Effective mass along ∇x from the ground state's density, in a square lattice with plane group p4gm

In the infinite continuum, H = −∇² + (∇²√ρ)/√ρ has ground state √ρ, where

ρ = 1 − 0.5 C₁ + 0.7 C₂
C₁ = cos x cos y
C₂ = sin 2x sin y − sin x sin 2y

For small k along ∇x the lowest band is φ|k|². Bound φ = m/m*, which is also a mean-field condensate's superfluid fraction at this density.

Bounds are rounded outwards (lower ones down, upper ones up). Percentages come from the printed numbers.

For periodic u, the state √ρ exp(iκ(x + u)) has energy κ²J, where J = ⟨ρ|∇(x + u)|²⟩ is a mean over the cell. The best u is exact to order κ², so φ = min J. Subdividing the cell proves 0.07 ≤ ρ ≤ 2.27, so φ ≥ 0.07. By Cauchy–Schwarz, any conserved current also gives a lower bound. A uniform one gives φ ≥ 1/⟨1/ρ⟩ ≥ 0.64, and straight streamlines (Leggett) the mean of each line's harmonic mean, φ ≥ 0.66. At fixed x, ρ averages to 1, so no u(x) improves on φ ≤ 1.

Any u has a residual r = ∇·ρ∇(x + u), and correcting it would lower J by exactly ⟨r (−∇·ρ∇)⁻¹ r⟩. Replacing ρ there by its extremes puts the minimum between J − R/0.07 and J − R/2.27, where R = ⟨r (−∇²)⁻¹ r⟩. These 15 waves are needed, with −∇²f = tf:

wave | t | mean square
f₁ = sin x cos y | 2 | 1/4
f₂ = cos 2x sin y | 5 | 1/4
f₃ = cos x sin 2y | 5 | 1/4
f₄ = sin y | 1 | 1/2
f₅ = sin 2x | 4 | 1/2
f₆ = sin 2x cos 2y | 8 | 1/4
f₇ = sin 3y | 9 | 1/2
f₈ = sin 3x cos y | 10 | 1/4
f₉ = sin x cos 3y | 10 | 1/4
f₁₀ = cos 3x sin 2y | 13 | 1/4
f₁₁ = cos 2x sin 3y | 13 | 1/4
f₁₂ = sin 4x | 16 | 1/2
f₁₃ = sin 3x cos 3y | 18 | 1/4
f₁₄ = sin 4x cos 2y | 20 | 1/4
f₁₅ = sin 2x cos 4y | 20 | 1/4

∇x·∇C₁ = −f₁ and ∇x·∇C₂ = 2 f₂ − f₃. So u = 0 has r = 0.5 f₁ + 1.4 f₂ − 0.7 f₃ and R = 0.5²×(1/4)/2 + 1.4²×(1/4)/5 + 0.7²×(1/4)/5 ≈ 0.1538, giving −1.20 ≤ φ ≤ 0.94, which gains nothing from below. Next vary u in f₁, f₂ and f₃.

−∇·(C₁∇f₁) = (1/2) f₅ + f₆
−∇·(C₂∇f₁) = (1/4) f₂ + (1/4) f₃ + (1/4) f₄ − (3/4) f₇ − (5/4) f₁₀ + (5/4) f₁₁
−∇·(C₁∇f₂) = f₃ + 2 f₁₀
−∇·(C₂∇f₂) = (1/4) f₁ − (5/4) f₈ − (5/4) f₉ + 2 f₁₂ + (9/4) f₁₃ − (5/2) f₁₄
−∇·(C₁∇f₃) = f₂ + (1/2) f₄ + (3/2) f₇ + 2 f₁₁
−∇·(C₂∇f₃) = (1/4) f₁ − (1/2) f₅ + (5/4) f₈ − (5/4) f₉ − (9/4) f₁₃ + (5/2) f₁₅

With coefficients c₁, c₂ and c₃, J = 1 − 0.25 c₁ − 0.7 c₂ + 0.35 c₃ + 0.5 c₁² + 0.0875 c₁c₂ + 0.0875 c₁c₃ + 1.25 c₂² − 0.25 c₂c₃ + 1.25 c₃². Near its minimum, u = 0.24 f₁ + 0.26 f₂ − 0.12 f₃ has J ≈ 0.858 and
r = −0.0045 f₁ − 0.002 f₂ − 0.012 f₃ − 0.072 f₄ + 0.018 f₅ + 0.12 f₆ + 0.036 f₇ + 0.3325 f₈ + 0.1225 f₉ + 0.47 f₁₀ − 0.33 f₁₁ − 0.364 f₁₂ − 0.5985 f₁₃ + 0.455 f₁₄ + 0.21 f₁₅.
Then R ≈ 0.0249 (its largest parts being 20% from f₁₃, 17% from f₁₀ and 17% from f₁₂), so 0.50 ≤ φ ≤ 0.85. The best u has the symmetry of ∇x·∇ρ, and all such waves up to a cutoff give:

symmetrized waves in u | J ≤ | φ ≥ | φ ≤ | width/(1 − φ) | time
5 with t ≤ 5 | 0.86 | 0.52 | 0.85 | 187% | 0.9 ms
11 with t ≤ 13 | 0.85 | 0.64 | 0.84 | 113% | 0.8 ms
25 with t ≤ 32 | 0.830 | 0.785 | 0.828 | 24% | 0.7 ms
56 with t ≤ 72 | 0.8247 | 0.8166 | 0.8245 | 4.5% | 1 ms
124 with t ≤ 157 | 0.8237 | 0.8225 | 0.8237 | 0.68% | 2 ms
273 with t ≤ 346 | 0.823523 | 0.823466 | 0.823521 | 0.031% | 4 ms
447 with t ≤ 569 | 0.8235139 | 0.8235074 | 0.8235137 | 0.0036% | 12 ms

So 1.2143088 ≤ m*/m ≤ 1.2143182. Second order in ρ − 1 gives 1 − 0.1538, which is provably too high, by about 13% of 1 − φ.

Changing the modulation gives:

ρ | second order | certified φ
1 − 0.25 C₁ + 0.35 C₂ | 0.962 | [0.961, 0.962]
1 + 0.25 C₁ − 0.35 C₂ | 0.962 | [0.957, 0.958]
1 − 0.5 C₁ | 0.969 | [0.967, 0.968]